A particle in a floor plan of 13 rectangles

· · A · · ·
· B C D E F
G H I J K ·
· L M · · ·

The columns are 4, 4, 1, 2, 3 and 4 wide, and the rows, from the top, 4, 1, 4 and 4 high. Bound the lowest eigenvalue λ of the continuum −∇² in the lettered region, with ψ = 0 on its walls. Which shared edges matter most to the lower bound?

Bounds are rounded outwards (lower ones down, upper ones up). Gaps and losses come from the printed bounds.

Enlarging the region lowers λ, so the enclosing 18×13 box gives λ ≥ π²(1/324 + 1/169) ≥ 0.08886. Rounding it into a disc of the same area 94 also lowers it (Faber–Krahn), so λ ≥ 2.4048²π/94 ≥ 0.1932. Along a wall-to-wall chord of length ℓ, the kinetic energy is at least π²/ℓ² per unit probability. Summed over the axis-parallel chords through a point, 1/ℓ² is 1/196 + 1/169 = 365/33124 in C and I; 1/196 + 1/81 = 277/15876 in B and H; 1/196 + 1/25 = 221/4900 in D, E, J and K; 1/169 + 1/25 = 194/4225 in M; 1/81 + 1/25 = 106/2025 in L; 1/196 + 1/16 = 53/784 in G; and no less in A and F. So λ ≥ 365π²/33124 ≥ 0.1087.

The inscribed 10×5 rectangle BCDEHIJK gives λ ≤ π²/20 ≤ 0.4935. A better trial state mixes the normalized ground states of three rectangles, each extended by zero: u₁ on BCDEHIJK (10×5, level 0.4935), u₂ on BCHILM (5×9, level 0.5167) and u₃ on GHIJK (14×4, level 0.6673). Where they overlap, (∫uᵢuⱼ, ∫∇uᵢ·∇uⱼ) is (0.405, 0.0895) for u₁u₂; (0.798, 0.356) for u₁u₃; (0.514, 0.0887) for u₂u₃. These are rounded to the safe side, and ψ = 4u₁ + 5u₂ + 2u₃ has ∫ψ² ≥ 84.248 and ∫|∇ψ|² ≤ 34.5327, so λ ≤ 0.4099.

Hersch's method gives each shared edge its own number p, and adds p∫ψ² over that edge to the energy on one side and −p∫ψ² on the other, which changes nothing in total. Each rectangle then separates into intervals with these Robin coefficients at their ends (∞ at walls), and λ is at least the lowest rectangle's level. The table gives each interval's two coefficients and its ground state, with rounded constants and coordinates measured within the rectangle, and adds up the exact levels, each rounded down.

rectangle | x ends: ground state | y ends: ground state | level ≥
A | (∞, ∞): sin(πx) | (−3.09, ∞): sinh(3.09(4−y)) | 9.869 − 9.549 = 0.320
B | (∞, −0.01): sin(0.386x) | (−0.94, ∞): sin(0.422(1−y)) | 0.149 + 0.177 = 0.326
C | (0.01, 0.28): cos(0.516x − 0.019) | (−0.73, 3.09): sin(0.241(1−y) + 0.078) | 0.266 + 0.058 = 0.324
D | (−0.28, 0.42): sinh(0.209(2−x) + 0.55) | (−0.87, ∞): sin(0.616(1−y)) | −0.044 + 0.380 = 0.336
E | (−0.42, 3.09): sinh(0.341(3−x) + 0.11) | (−0.85, ∞): sin(0.661(1−y)) | −0.117 + 0.436 = 0.319
F | (−3.09, ∞): sinh(3.09(4−x)) | (∞, ∞): sin(πy) | −9.549 + 9.869 = 0.320
G | (∞, −0.55): sinh(0.535x) | (∞, ∞): sin(πy/4) | −0.287 + 0.616 = 0.329
H | (0.55, 0.17): sin(0.359x + 0.58) | (0.31, 0.94): sin(0.438(4−y) + 0.44) | 0.128 + 0.191 = 0.319
I | (−0.17, 0.31): cos(0.289x + 0.53) | (0.69, 0.73): sin(0.485(4−y) + 0.59) | 0.083 + 0.235 = 0.318
J | (−0.31, 0.4): sinh(0.273(2−x) + 0.83) | (∞, 0.87): sin(0.629y) | −0.075 + 0.395 = 0.320
K | (−0.4, ∞): sinh(0.263(3−x)) | (∞, 0.85): sin(0.627y) | −0.070 + 0.392 = 0.322
L | (∞, 0.72): sin(0.610x) | (∞, −0.31): sinh(0.217y) | 0.371 − 0.048 = 0.323
M | (−0.72, ∞): sin(0.891(1−x)) | (∞, −0.69): sinh(0.684y) | 0.794 − 0.469 = 0.325

Hence λ ≥ 0.318, set by I. Subdividing tightens this. Each row below uses the optimal p on its grid for the lower bound, and Rayleigh–Ritz with piecewise biquadratic functions for the upper one. Graded parts grow as 1:3:5:… from both ends.

parts per side | numbers p | functions | lower | upper | gap/upper | time
1 | 16 | 33 | 0.321 | 0.355 | 9.6% | 7 ms
2 equal | 84 | 169 | 0.328 | 0.350 | 6.3% | 30 ms
4 equal | 376 | 753 | 0.336 | 0.348 | 3.4% | 60 ms
8 equal | 1584 | 3169 | 0.3417 | 0.3467 | 1.4% | 0.2 s
8 graded | 1584 | 3169 | 0.3439 | 0.3462 | 0.66% | 0.4 s
16 graded | 6496 | 12993 | 0.34544 | 0.34610 | 0.19% | 0.9 s

The certificate's 0.318 closes 82% of the gap between Faber–Krahn's 0.1932 and the upper bound 0.34610.

The undivided rectangles give 0.3216 with optimal p. Here one edge at a time is held at p = 0, a plain Neumann cut, and the others are re-optimized.

edge | size of its best p | λ ≥ | loss
B–H | 0.94 | 0.2359 | 0.0857
G–H | 0.56 | 0.2592 | 0.0624
H–L | 0.31 | 0.2632 | 0.0584
L–M | 0.73 | 0.2786 | 0.0430
I–J | 0.31 | 0.2800 | 0.0416
D–J | 0.87 | 0.2908 | 0.0308
H–I | 0.17 | 0.2925 | 0.0291
J–K | 0.40 | 0.3058 | 0.0158
C–I | 0.73 | 0.3067 | 0.0149
I–M | 0.68 | 0.3070 | 0.0146
A–C | 3.09 | 0.3130 | 0.0086
E–K | 0.85 | 0.3146 | 0.0070
C–D | 0.28 | 0.3210 | 0.0006
D–E | 0.42 | 0.3213 | 0.0003

No other edge costs more than the last row. The largest p, 3.09 at A–C (tied with one other), isn't the most needed: its two rectangles hold 0.5% of the best trial state, and those of B–H hold 57%.